A bound from hypervirial identities for a quadratic-plus-cubic potential in two dimensions

(a) A particle in two dimensions has H = −∇² + V with V = r³/4 + r²/4 (ħ²/2m = 1). E₀ is its lowest energy. Bound E₀ from below using only the relations between the moments of an eigenstate.
(b) As in (a), with V = r³/4 + r²/2.
(c) As in (a), with V = r³/4 + 4r².

Bounds are rounded outwards (lower ones down, upper ones up). Gaps and percentages come from the rounded numbers as printed.

(a) The ground state has no node, so work among radial states. Here ∇²ψ = ψ″ + ψ′/r, with weight r.

In an eigenstate the commutator of H with rⁿ⁺¹ d/dr averages to zero. Eliminating ψ′² by the equation of motion leaves E⟨rⁿ⟩ = ⟨rⁿV + rⁿ⁺¹V′/(2n + 2)⟩ − (n³/(4(n + 1)))⟨rⁿ⁻²⟩. A combination of these reads E⟨w⟩ = ⟨wU⟩, and if its weight w(r) is positive then E ≥ inf U.

Here
  n = 0: E = ⟨5r³/8 + r²/2⟩
  n = 1: E⟨r⟩ = ⟨7r⁴/16 + 3r³/8 − 1/(8r)⟩
  n = 2: E⟨r²⟩ = ⟨3r⁵/8 + r⁴/3 − 2/3⟩
The weight w = r² − 4r + 5 = (r − 2)² + 1 gives wU = 3r⁵/8 − 17r⁴/12 + 13r³/8 + 5r²/2 − 2/3 + 1/(2r), and
  r(r² − 4r + 5)(U − 1/6) = 3r⁶/8 − 17r⁵/12 + 13r⁴/8 + 7r³/3 + 2r²/3 − 3r/2 + 1/2 = (3/8)r⁴(r − 17/9)² + (r − 1/2)²(31r²/108 + 2r + 2) + 67r³/108 + 257r²/432 ≥ 0
so E₀ ≥ 1/6 > 0.166.

Add
  n = 3: E⟨r³⟩ = ⟨11r⁶/32 + 5r⁵/16 − 27r/16⟩
The weight w = r³ − 2r² − r/3 + 5/3 = r(r − 7/5)² + (4/5)(r − 43/30)² + 26/1125 gives wU = 11r⁶/32 − 7r⁵/16 − 13r⁴/16 + 11r³/12 + 5r²/6 − 27r/16 + 4/3 + 1/(24r), and
  r(3r³ − 6r² − r + 5)(U − 2/3) = 33r⁷/32 − 21r⁶/16 − 39r⁵/16 + 3r⁴/4 + 13r³/2 − 211r²/48 + 2r/3 + 1/8 = (r − 3/2)²[(r − 1/2)²(33r³/32 + 70r²/27 + 64r/27 + 2/9) + 95r⁴/432 + 317r³/576] + 4303r³/13824 + 5r²/144 ≥ 0
so E₀ ≥ 2/3 > 0.666.

Upper bound. The mean energy of any trial state is at least E₀. The state ψ = e^(−a²r²/2) has ⟨rⁿ⁺²⟩/⟨rⁿ⟩ = (n + 2)/(2a²) and ⟨r⟩ = √π/(2a), and kinetic energy a². So ⟨H⟩ = a² + 3√π/(16a³) + 1/(4a²), which has a minimum near a = 0.940, and a = 9/10 gives E₀ ≤ 81/100 + 125√π/486 + 25/81 < 1.575.

So 0.666 ≤ E₀ ≤ 1.575, a gap of 58% of the zero-point energy. Numerically (uncertified) E₀ ≈ 1.5637. On the same scale the lower bounds 0.166 and 0.666 miss it by 89% and 57%, and the upper by 0.72%.

(b) Here
  n = 0: E = ⟨5r³/8 + r²⟩
  n = 1: E⟨r⟩ = ⟨7r⁴/16 + 3r³/4 − 1/(8r)⟩
  n = 2: E⟨r²⟩ = ⟨3r⁵/8 + 2r⁴/3 − 2/3⟩
The weight w = r² − 3r + 3 = (r − 3/2)² + 3/4 gives wU = 3r⁵/8 − 31r⁴/48 − 3r³/8 + 3r² − 2/3 + 3/(8r), and
  r(r² − 3r + 3)(U − 1/5) = 3r⁶/8 − 31r⁵/48 − 3r⁴/8 + 14r³/5 + 3r²/5 − 19r/15 + 3/8 = (r − 1/2)²[(r − 3/2)²(3r²/8 + 41r/48 + 2/3) + 5r²/16 + 971r/960] + 1147r³/960 + 419r²/1920 ≥ 0
so E₀ ≥ 1/5 = 0.2.

Add
  n = 3: E⟨r³⟩ = ⟨11r⁶/32 + 5r⁵/8 − 27r/16⟩
The weight w = r³ − 2r² + 4/3 = (r − 4/3)²(r + 2/3) + 4/27 gives wU = 11r⁶/32 − r⁵/8 − 4r⁴/3 + 5r³/6 + 4r²/3 − 27r/16 + 4/3, and
  (3r³ − 6r² + 4)(U − 4/5) = 33r⁶/32 − 3r⁵/8 − 4r⁴ + r³/10 + 44r²/5 − 81r/16 + 4/5 = (r − 1/3)²[(r − 4/3)²(33r²/32 + 49r/16 + 137/96) + (r − 94/45)² + 1213/4050] + 295r²/864 + 127r/6480 ≥ 0
so E₀ ≥ 4/5 = 0.8.

Upper bound. The state ψ = e^(−a²r²/2) has ⟨rⁿ⁺²⟩/⟨rⁿ⟩ = (n + 2)/(2a²) and ⟨r⟩ = √π/(2a), and kinetic energy a². So ⟨H⟩ = a² + 3√π/(16a³) + 1/(2a²), which has a minimum near a = 1.00, and a = 1 gives E₀ ≤ 1 + 3√π/16 + 1/2 = 3/2 + 3√π/16 < 1.8324.

So 0.8000 ≤ E₀ ≤ 1.8324, a gap of 56% of the zero-point energy. Numerically (uncertified) E₀ ≈ 1.83051. On the same scale the lower bounds 0.2000 and 0.8000 miss it by 89% and 56%, and the upper by 0.10%.

(c) Here
  n = 0: E = ⟨5r³/8 + 8r²⟩
  n = 1: E⟨r⟩ = ⟨7r⁴/16 + 6r³ − 1/(8r)⟩
  n = 2: E⟨r²⟩ = ⟨3r⁵/8 + 16r⁴/3 − 2/3⟩
The weight w = r² − 3r + 3 = (r − 3/2)² + 3/4 gives wU = 3r⁵/8 + 193r⁴/48 − 129r³/8 + 24r² − 2/3 + 3/(8r), and
  r(r² − 3r + 3)(U − 1/2) = 3r⁶/8 + 193r⁵/48 − 129r⁴/8 + 47r³/2 + 3r²/2 − 13r/6 + 3/8 = (r − 2)²[(r − 1/4)²(3r²/8 + 29r/6 + 3/2) + 7r³/8 + 51r²/64] + 583r⁴/128 + 71r³/48 ≥ 0
so E₀ ≥ 1/2 = 0.5.

Add
  n = 3: E⟨r³⟩ = ⟨11r⁶/32 + 5r⁵ − 27r/16⟩
The weight w = r³ − 13r²/10 + 2/5 = r(r − 1)² + (7/10)(r − 5/7)² + 3/70 gives wU = 11r⁶/32 + 361r⁵/80 − 104r⁴/15 + r³/4 + 16r²/5 − 27r/16 + 13/15, and
  (10r³ − 13r² + 4)(U − 7/4) = 55r⁶/16 + 361r⁵/8 − 208r⁴/3 − 15r³ + 219r²/4 − 135r/8 + 5/3 = (r − 1)²[(r − 1/5)²(55r²/16 + 623r/12 + 125/3) + 397r²/80 + 629r/600] + 35r⁵/24 + 37r⁴/16 ≥ 0
so E₀ ≥ 7/4 = 1.75.

Upper bound. The state ψ = e^(−a²r²/2) has ⟨rⁿ⁺²⟩/⟨rⁿ⟩ = (n + 2)/(2a²) and ⟨r⟩ = √π/(2a), and kinetic energy a². So ⟨H⟩ = a² + 3√π/(16a³) + 4/a², which has a minimum near a = 1.44, and a = 3/2 gives E₀ ≤ 9/4 + √π/18 + 16/9 = 145/36 + √π/18 < 4.127.

So 1.750 ≤ E₀ ≤ 4.127, a gap of 58% of the zero-point energy. Numerically (uncertified) E₀ ≈ 4.1137. On the same scale the lower bounds 0.500 and 1.750 miss it by 88% and 57%, and the upper by 0.32%.